Stretching zero-point energy of diiodophosphine

Consider the 3 bonds of diiodophosphine (SMILES IPI), leaving out all other motion: 1 and 2 are P–I (2.479 Å, a = 1.38 Å⁻¹); 3 is P–H (1.417 Å, a = 1.65 Å⁻¹). With Δrᵢ a bond's extension and aᵢ its Morse parameter, let xᵢ = aᵢΔrᵢ ∈ ℝ, pᵢ = −i∂/∂xᵢ and yᵢ = 1 − exp(−xᵢ). Wilson's kinetic matrix and B3LYP/def2-TZVPP force constants, rounded and without couplings under 0.4%, give symmetric matrices g and f. In cm⁻¹, H = p·gp + y·fy, with

p·gp = 1.29(p₁² + p₂²) + 47p₃² − 0.56p₁p₂ − 0.17(p₁p₃ + p₂p₃),
y·fy = 20300(y₁² + y₂²) + 30300y₃² + 4900y₁y₂ − 330(y₁y₃ + y₂y₃).

Bound its lowest eigenvalue E. All claims are about this model, not about experiment.

Bounds, including any figure marked "at least", are rounded outwards (lower ones down, upper ones up); within lower bounds, ε and d·η/2 are rounded up, and the bonds' energies down, while the full N is shrunk slightly. The percentages below come from the printed numbers.

Uncoupled, each bond would be a Morse oscillator with energy √(gᵢᵢfᵢᵢ) − gᵢᵢ/4, in all 2·161.501 + 1181.607 = 1504.609. Since |2gᵢⱼpᵢpⱼ| ≤ ε(gᵢᵢpᵢ² + gⱼⱼpⱼ²) for ε = |gᵢⱼ|/√(gᵢᵢgⱼⱼ), and likewise for f, paying for the cross terms leaves the shares (0.771, 0.771, 0.978) of the gᵢᵢ and (0.872, 0.872, 0.986) of the fᵢᵢ. So E ≥ 2·132.43 + 1160.37 = 1425.23, and with one quantum in bond 1 the next level is at least 1688.62.

Completing a square with any vector field F(x) gives p·gp ≥ div F − F·g⁻¹F. Take F = N(y − η) for a matrix N with diagonal d, so that div F = Σdᵢ(1 − yᵢ), and put η = f⁻¹d/2. What remains is a quadratic form, and

E ≥ tr N − d·η/2 whenever f − Nᵀg⁻¹N ⪰ 0.

For N = diag(147.6, 147.6, 1185.4) that matrix has the pivots 2570, 1810, 3.51, and E ≥ 1480.6 − 12.12. The choice N = √(gf) makes the matrix vanish. Its trace is half the sum of the harmonic frequencies 303.1, 334.8, 2386.8, which before their rounding is at least 1512.3401. It has d = (159.49, 159.49, 1193.36) and η = (0.00365, 0.00365, 0.0197), whose unrounded values give d·η/2 ≤ 12.3556. A rounded version that passes the test exactly is N = [159.48, −7.91, −2.04; −7.91, 159.48, −2.04; −7.2, −7.2, 1193.29], which gives 1499.895.

From above, take the product of exp(−bᵢ(1 − mᵢ)xᵢ + bᵢyᵢ), with b = (125.4, 125.4, 25.39) and means ⟨y⟩ = m = (0.0037, 0.0037, 0.0197). Its energy is 746.08 (kinetic) + 746.22 (variances) + 12.33 (m·fm). Ritz's method multiplies it by polynomials in y. Each distance below is to the best opposite bound, 1499.99141 or 1499.99185, relative to the anharmonic correction 12.3556.

method | bound | distance | time
N diagonal | ≥ 1468.48 | 255% | 20 ms
N full (9 entries) | ≥ 1499.9845 | 0.059% | 2 ms
degree 0 (1 function) | ≤ 1504.7 | 38% | 20 ms
degree 2 (10 functions) | ≤ 1500.072 | 0.65% | 20 ms
degree 4 (35 functions) | ≤ 1499.9935 | 0.017% | 20 ms
degree 6 (84 functions) | ≤ 1499.99185 | 0.0036% | 30 ms

Temple's inequality, with the variance 0.08050 at degree 6 and the next level's bound 1688.62, gives E ≥ 1499.99141. That beats the full N. So 1499.99141 ≤ E ≤ 1499.99185 for diiodophosphine, and the uncoupled value is too high by at least 4.6.

Forcing some entries of N to zero, and maximizing its trace again, shows what the 2 kinds of pair with the largest |NᵢⱼNⱼᵢ| are worth; the loss is the fall in the lower bound. Couplings are relative to the geometric mean of the diagonal, and the correlation of the y's is the Ritz state's.

pairs | bonds | in g | in f | correlation | loss
(1,2) | P–I, P–I | −0.217 | 0.121 | −0.169 | 16
(1,3) (2,3) | P–I, P–H | −0.011 | −0.007 | −0.002 | 11

For other masses, recalculate the full N, and the Ritz value at degree 6 with b and m adapted to the new g. A deuteron on bond 3 makes g₃₃ = 24.25 and 1169.5086 ≤ E ≤ 1169.5160.

Gaps and ratios use the printed bounds unless stated. Intermediate decimals and uncertified values are each rounded from full precision. The final lower bound is from Temple's inequality. The rounded N that is printed proves less.